Weighted clusters for the spin-1/2 J–Q model on the staggered dimer square lattice, J = (0.4, 1, 0.3), Q = 1

Spins 1/2 sit on the infinite staggered dimer square lattice. Its 2D cell has two sites (A1, A2), and A2(−1,1) is A2 shifted by (−1,1) cells. Each cell's four bonds form three symmetry classes:
class 1, J₁ = 0.4: A1–A2 (making dimers)
class 2, J₂ = 1: A1–A2(−1,1) (making dimers)
class 3, J₃ = 0.3: A1–A2(−1,0), A1–A2(0,1) (making chains)
H = Σ J Sᵢ·Sⱼ − Q Σ R counts each bond once, with Q = 1 and ħ = 1. Each cell has a term R on the rings A1–A2(−1,1)–A1(0,1)–A2(0,1) and A1–A2–A1(1,0)–A2(0,1). On a ring 1–2–3–4, R = Π₁₂Π₃₄ + Π₁₄Π₂₃, with the singlet projector Πᵢⱼ = 1/4 − Sᵢ·Sⱼ. Bound the ground-state energy per site, e.

Bounds are rounded outwards (lower ones down, upper ones up). Unless stated otherwise, gaps and percentages come from the printed numbers.

Let c₁, c₂, c₃ be the means of ⟨S·S⟩ over each class and r that of ⟨R⟩ over the rings. Then e = 0.2 c₁ + 0.5 c₂ + 0.3 c₃ − r. One bond has S·S = −3/4, 1/4 at total spin 0, 1, with levels −0.3, 0.1 in class 1; −0.75, 0.25 in class 2; −0.225, 0.075 in class 3. R lies between 0 and 3/2. Term by term, e ≥ −(1/2) × 0.3 − (1/2) × 0.75 − 0.225 − 1.5 = −2.2500.

Any state bounds e from above. These repeat a unit along the given cell vectors, perhaps with commuting or disjoint gates on top, so that interval arithmetic can evaluate them on the infinite lattice.
optimized unit | repeated by | e ≤
two unentangled spins | (1,0) (0,1) | −0.75 + 10⁻⁶
one 16-site cluster | (3,−2) (1,2) | −1.0253
one 16-site cluster joined by three 4-site gates | (3,−2) (1,2) | −1.0939

For Anderson's cluster bound, spread one cell's total couplings, 0.4 for c₁, 1 for c₂, 0.6 for c₃ and −2 for r, over the matching terms in a cluster, to make an operator W. Averaged over its symmetry copies, ⟨W⟩ = 2e in the ground state, so e ≥ λ/2 for its lowest eigenvalue λ. The weights can be tuned, and other terms added with weights that cancel over equivalent places, since neither changes that average. These are six of 44 clusters tried with tuned weights, each the best trade-off of bound and simplicity in its size range, except IV, picked as a weaker contrast:
I, a class-3 bond with four of its six neighbours: A1, A2(−1,0), A1(0,−1), A2(−1,1), A2, A1(−1,0)
II, a class-1 bond with its six neighbours: A1, A2, A1(1,−1), A2(−1,1), A1(1,0), A1(0,−1), A2(−1,0), A2(0,1)
III, A1 with its four neighbours and six further sites: A1, A2(−1,1), A2, A1(−1,1), A1(1,−1), A2(−1,0), A2(0,1), A1(−1,0), A1(0,1), A1(1,0), A1(0,−1)
IV, a class-1 bond with its six neighbours and four further sites: A1, A2, A1(1,−1), A2(−1,1), A1(1,0), A1(0,−1), A2(−1,0), A2(0,1), A1(−1,0), A1(0,1), A2(1,0), A2(0,−1)
V, A1 with its four neighbours and eight further sites: A1, A2(−1,1), A2, A1(−1,1), A1(1,−1), A2(−1,0), A2(0,1), A1(−1,0), A1(0,1), A1(1,0), A1(0,−1), A1(1,1), A1(−1,−1)
VI, a class-2 bond with its six neighbours and eight further sites: A1, A2(−1,1), A2, A1(−1,1), A1(−1,0), A1(0,1), A2(−1,0), A2(0,1), A1(1,0), A1(0,−1), A2(−2,1), A2(−1,2), A1(1,1), A1(−1,−1), A2(−2,0), A2(0,2)

The table has certified lower bounds on e, with the number of free weights in brackets. The gap is from a row's best bound to the best trial state's energy, relative to 0.9689, that state's depth below the infinite-temperature energy −0.125.
cluster | sites | bonds by class | equal weights | tuned weights | added pair terms | added four-site terms | gap | seconds
I | 6 | 2+2+3 | −1.7154 | −1.6368 (1) | −1.6368 (2) | none free | 56% | <0.1
II | 8 | 1+4+4 | −1.7222 | −1.3026 (1) | −1.3026 (2) | none free | 22% | 0.2
III | 11 | 4+4+6 | −1.3506 | −1.2499 (7) | −1.2255 (20) | −1.2176 (152) | 13% | 32
IV | 12 | 5+4+8 | −1.3967 | −1.2605 (4) | −1.2445 (8) | −1.2420 (34) | 15% | 2
V | 13 | 4+4+8 | −1.3301 | −1.2380 (8) | −1.2117 (29) | not run | 12% | 3
VI | 16 | 4+7+12 | −1.3673 | −1.2323 (7) | −1.2269 (19) | not run | 14% | 28
On V, tuned weights close 39% of the gap from −1.3301 and added pair terms 11%. The 11 sites of III beat the 12 of IV by 0.0244.

Number the sites of V from 1 to 13. Each row's terms share its weight evenly.
for | terms | equal weight | mean in a ground state of that W | tuned weight
c₁ | 1–3 | 0.1 | −0.372 | 0.54
c₁ | 2–4 | 0.1 | −0.128 | 0.4
c₁ | 6–8, 7–9 | 0.2 | −0.372 | −0.54
c₂ | 1–2 | 0.25 | −0.350 | 0.93
c₂ | 3–5 | 0.25 | −0.197 | 0.44
c₂ | 6–11, 7–10 | 0.5 | −0.478 | −0.37
c₃ | 1–6, 1–7 | 0.15 | −0.297 | 0.64
c₃ | 2–8, 2–9 | 0.15 | −0.397 | −0.15
c₃ | 3–10, 3–11 | 0.15 | −0.366 | −0.22
c₃ | 6–13, 7–12 | 0.15 | −0.100 | 0.33
r | 1–2–9–7, 8–6–1–2 | −1 | 0.956 | −0.96
r | 1–3–10–7, 11–6–1–3 | −1 | 1.029 | −1.04
Equal weights let c₂ be −0.478 on 6–11 but −0.197 on the equivalent 3–5. Tuning gives these two terms the weights −0.19 and 0.44, and both means become −0.404 in a mixture of the tuned W's lowest states. For total Sᶻ = 1/2, 3/2, 5/2, 7/2, 9/2, W's lowest levels are −2.4759, −2.4759, −2.4759, −2.1015, −1.5176, and no other sector goes below the least of them. With these rounded weights, interval Cholesky factorization proves W ≥ −2.4760, so e ≥ −1.2380.

That optimum still tells apart operators that the lattice makes equivalent. Added terms equalize the sets (a), (b) and (c) in turn, each the best of up to four tried, using 13 of the 21 further free weights.
set | added terms | mean just before its turn | weight
(a) | S·S on 1–8, 1–9 | 0.155 | −0.38
(a) | S·S on 1–10, 1–11 | 0.157 | −0.39
(a) | S·S on 2–6, 2–7 | 0.177 | 0.06
(a) | S·S on 3–6, 3–7 | 0.178 | 0.03
(a) | S·S on 4–8, 4–9 | 0.227 | 0.23
(a) | S·S on 5–10, 5–11 | 0.211 | 0.21
(a) | S·S on 8–13, 9–12 | 0.229 | 0.11
(a) | S·S on 10–12, 11–13 | 0.223 | 0.13
(b) | S·S on 1–12, 1–13 | 0.103 | −0.13
(b) | S·S on 6–7 | 0.133 | −0.01
(b) | S·S on 8–9 | 0.190 | 0.08
(b) | S·S on 10–11 | 0.177 | 0.06
(c) | S·S on 1–4 | 0.141 | −0.07
(c) | S·S on 1–5 | 0.141 | −0.13
(c) | S·S on 2–3 | 0.146 | 0.03
(c) | S·S on 8–11, 9–10 | 0.172 | 0.17
The twelve earlier weights are now 0.45, 0.41, −0.46, 0.85, 0.45, −0.3, 0.44, −0.11, −0.15, 0.42, −0.96, −1.04. With this rounding, W ≥ −2.4260, so e ≥ −1.2130, a gain of 0.025. With unrounded weights, the three steps bring 80%, 14% and 6% of the gain. The table's −1.2117 comes from a separate certificate, with all 29 free weights tuned to seven decimals.

The best lower bound is the table's entry for V with added pair terms, whose certificate isn't printed. So −1.2117 ≤ e ≤ −1.0939, which is 0.3439 to 0.4617 below the unentangled state's −0.75. Diagonalizing 20 sites with periods (3,−1) (1,3) gives an uncertified −1.1845.
uncertified mean | optimum of cluster V | best trial state | difference × coefficient in e
c₁ | −0.3427 | −0.3099 | 0.0066
c₂ | −0.3956 | −0.3929 | 0.0014
c₃ | −0.2762 | −0.2773 | −0.0003
r | 0.8624 | 0.7524 | 0.1100
The last column adds up to 0.1177, which differs from cluster V's gap of 0.1178 owing to rounding.

Retuning cluster V, without added terms, at other values of Q gives these bounds, beside its uncertified means:
Q | e ≥ | c₁ | c₂ | c₃ | r
0.25 | −0.5940 | −0.32 | −0.51 | −0.25 | 0.81
0.5 | −0.8032 | −0.34 | −0.45 | −0.28 | 0.85
0.75 | −1.0193 | −0.35 | −0.42 | −0.29 | 0.87
1.25 | −1.4581 | −0.35 | −0.39 | −0.30 | 0.88
1.5 | −1.6791 | −0.35 | −0.38 | −0.30 | 0.88
2 | −2.1223 | −0.34 | −0.37 | −0.31 | 0.89
Used as a trial state at another Q, the original ground state has energy e + (−r)(Q − 1), which can't be below that row's bound. Since e ≤ −1.0939, Q = 2 gives r ≤ (−2.1223 + 1.0939)/(−1) ≤ 1.029 and Q = 0.25 gives r ≥ (−0.5940 + 1.0939)/0.75 ≥ 0.666.